A wire network of six cells at flux 1/3 per square

· 1 · ·
· 2 3 4
5 6 · ·

Equal digits mark the unit squares of one cell, and thin wires follow the cells' outlines. With f = 1/3 flux quanta per square, bound the lowest eigenvalue λ of (−i d/ds − a)², where a is the vector potential along a wire and junctions are Kirchhoff. In a superconductor, λ sets the Little–Parks shift of Tc.

Bounds are rounded outwards (lower ones down, upper ones up). Percentages come from the printed bounds.

From the picture's lower left corner, the junctions are at A(1, 2), B(2, 2), C(3, 2), D(1, 1), E(2, 1), F(3, 1), G(1, 0). A ring of length P whose flux is δ from an integer costs at least (2πδ/P)². Share out each wire's kinetic energy among rings:

cells enclosed | wires | P | flux | level | share | share×level ≥
1 | AB AB′ | 4 | 1/3 | π²/36 | 1/2 | 0.137
2 | AB AD BE DE | 4 | 1/3 | π²/36 | 1/2 | 0.137
3 | BC BE CF EF | 4 | 1/3 | π²/36 | 1/2 | 0.137
4 | CF CF′ | 4 | 1/3 | π²/36 | 1/2 | 0.137
5 | DG DG′ | 4 | 1/3 | π²/36 | 1/2 | 0.137
6 | DE DG EG | 4 | 1/3 | π²/36 | 1/2 | 0.137

No wire's shares may exceed 1 in all, and each wire collects share×level from every ring through it. The phase θ is for later.

wire | cells beside it | ℓ | θ = 2πf∫x dy | share used | cost per probability
AB | 1, 2 | 1 | 0 | 1 | 0.137 + 0.137 = 0.274
AB′ | 1 | 3 | −2π/3 | 1/2 | 0.137
AD | 2 | 1 | −2π/3 | 1/2 | 0.137
BC | 3 | 1 | 0 | 1/2 | 0.137
BE | 2, 3 | 1 | −4π/3 | 1 | 0.137 + 0.137 = 0.274
CF | 3, 4 | 1 | −2π | 1 | 0.137 + 0.137 = 0.274
CF′ | 4 | 3 | −8π/3 | 1/2 | 0.137
DE | 2, 6 | 1 | 0 | 1 | 0.137 + 0.137 = 0.274
DG | 5, 6 | 1 | −2π/3 | 1 | 0.137 + 0.137 = 0.274
DG′ | 5 | 3 | 0 | 1/2 | 0.137
EF | 3 | 1 | 0 | 1/2 | 0.137
EG | 6 | 2 | −4π/3 | 1/2 | 0.137

The cheapest wire bounds the whole, so λ ≥ 0.137, set by AB′, AD, BC, CF′, DG′, EF and EG. From above, London's trial state has constant modulus. If its phase winds (0, 1, 0, 0, 0, 0) times around the cells, its loop currents 2πj obey Kirchhoff's equations, with lengths as resistances and winding − flux as the source:

4j₁ − j₂ = −1/3
−j₁ + 4j₂ − j₃ − j₆ = 1 − 1/3
−j₂ + 4j₃ − j₄ = −1/3
−j₃ + 4j₄ = −1/3
4j₅ − j₆ = −1/3
−j₂ − j₅ + 4j₆ = −1/3

Thus j = (−32, 65, −47, −60, −60, −47)/579, and Σj×(right side) = 376/1737. Times 4π², over the total length 19, this gives λ ≤ 0.4498. The windings (0, 0, 0, 0, 0, 1) give the next-lowest value, 0.5474.

Solving on each wire gives an exact count. The levels below k² number Σ⌊kℓ/π⌋ plus the negative pivots of the Hermitian matrix with diagonal Σ cot kℓ and off-diagonals −Σexp(iθ)/sin kℓ.

Here every kℓ is below π, so only the pivots count.

k | pivots, A to G | count
0.6205 | 2.50, 3.00, 1.51, 2.13, 2.53, 0.519, 0.00029 | 0
0.6206 | 2.50, 3.00, 1.51, 2.13, 2.52, 0.517, −0.0030 | 1

The count gives 0.38502 ≤ λ ≤ 0.38515. The rings reach 36% of that upper bound, and London's exceeds it by 17%.

The three methods at this and other fields:

flux f | rings' bound, best shares | λ | London's bound | windings
1/20 | 0.00945 | 0.0141 to 0.0142 | 0.0142 | (0, 0, 0, 0, 0, 0)
1/10 | 0.0378 | 0.0564 to 0.0565 | 0.0567 | (0, 0, 0, 0, 0, 0)
1/5 | 0.118 | 0.221 to 0.222 | 0.227 | (0, 0, 0, 0, 0, 0)
3/10 | 0.154 | 0.341 to 0.342 | 0.413 | (0, 1, 0, 0, 0, 0)
1/3 | 0.139 | 0.38502 to 0.38515 | 0.450 | (0, 1, 0, 0, 0, 0)
2/5 | 0.213 | 0.472 to 0.473 | 0.562 | (0, 0, 1, 0, 0, 1)
1/2 | 0.308 | 0.468 to 0.469 | 0.566 | (0, 1, 0, 1, 1, 0)